Si–H stretches of fluoro(dichlorofluoromethyl)silane with 4 quanta

In fluoro(dichlorofluoromethyl)silane (SMILES F[SiH2]C(F)(Cl)Cl), with the dihedral F–C–Si–F near 180°, take 2 Si–H bonds that share their Si atom, and no other motion. With Δrᵢ a bond's extension and Morse parameters a = 1.46 Å⁻¹, let xᵢ = aᵢΔrᵢ ∈ ℝ, pᵢ = −i∂/∂xᵢ and yᵢ = 1 − exp(−xᵢ). Masses, angles and B3LYP/def2-SVP force constants, rounded, give in cm⁻¹

H = 36.9(p₁² + p₂²) − 1.03p₁p₂ + 35500(y₁² + y₂²) + 420y₁y₂.

With eigenvalues E₀ ≤ E₁ ≤ … counted by multiplicity, enclose the cluster E₁₀ to E₁₄, in which the bonds share 4 quanta. All claims are about this model, not about experiment.

Bounds, including derived ones and the highest Ritz value, are rounded outwards (lower ones down, upper ones up), and the fraction paid for each cross term is rounded up. Percentages come from the printed numbers.

Uncoupled, the Morse levels are 2289.061(v + ½) − 36.9(v + ½)². In products of those states the cluster's diagonal energies are 10689.8 for |40⟩, |04⟩; 10912.5 for |31⟩, |13⟩; 10986.8 for |22⟩. Moving one quantum gives elements such as ⟨40|H|31⟩ = −16.2 and ⟨31|H|22⟩ = −19.8; for harmonic bonds 1 and 2 with a single quantum it would be −0.515·31.02 + 210/31.02 = −9.2, where 31.02 is √(35500/36.9). The eigenvalues of this block are the usual local-mode estimate, and are not bounds.

To count levels, pay for each cross term out of its two squares (2|ab| ≤ a² + b²). That leaves 0.986 of the pᵢ² terms and 0.994 of the yᵢ² terms, so H is at least a sum of Morse oscillators with levels 2266.152(v + ½) − 36.3834(v + ½)². It gives E₁₀ ≥ 10584.8, which is 103 too low. But it has just 15 states with at most 4 quanta, and the lowest of the others, |05⟩, proves E₁₅ ≥ 12487.2.

That is 1491 above the highest Ritz value in those 15 products, 10996.59, so Temple's inequality, with that Ritz vector's variance, gives E₁₄ ≥ 10993.94. For the other levels it would divide by spacings inside the cluster. Lehmann's method needs only the outer gap: if (H − λ)(H − 12487.2) is negative on a j-dimensional space, then E_(15−j) > λ. The table gives the distance between Lehmann's and Ritz's bounds before rounding (but with their floating-point margins), for three levels and for the widest in the cluster, which is also given relative to the cluster's spread of 308.

quanta in the basis | functions | E₀ | E₁₀ | E₁₄ | widest | widest/spread | time
≤ 4 | 15 | 1.2×10⁻⁵ | 1.3 | 2.6 | 2.6 | 0.84% | 20 ms
≤ 6 | 28 | 2.2×10⁻⁷ | 0.18 | 0.23 | 0.40 | 0.13% | 30 ms
≤ 8 | 45 | 1.5×10⁻⁷ | 0.0029 | 0.0029 | 0.0055 | 0.0018% | 30 ms
≤ 10 | 66 | 1.9×10⁻⁷ | 7.9×10⁻⁵ | 5.7×10⁻⁵ | 8.7×10⁻⁵ | 2.8×10⁻⁵% | 40 ms

The best enclosures are 2270.60886 ≤ E₀ ≤ 2270.60887 and the following. The last column is the Ritz state's weight on products with all quanta in one bond, uncertified.

level | enclosure | block's eigenvalue | which is | weight
E₁₀ | [10688.1039, 10688.1041] | 10688.630 | too high | 0.99
E₁₁ | [10688.1512, 10688.1513] | 10688.678 | too high | 0.99
E₁₂ | [10902.9949, 10902.9951] | 10903.544 | too high | 0.01
E₁₃ | [10913.9803, 10913.9804] | 10914.522 | too high | 0.01
E₁₄ | [10995.6482, 10995.6483] | 10996.175 | too high | 0.0002

The same calculation encloses the lower clusters. The lowest 2 levels of a cluster span [17.522, 17.523] with 1 quantum, [4.2898, 4.2899] with 2, [0.51839, 0.51843] with 3 and [0.04710, 0.04740] with 4. So for these Si–H bonds the span provably shrinks from 1 to 4 quanta.

Gaps and ratios use the printed bounds unless stated. Intermediate decimals and uncertified values are each rounded from full precision.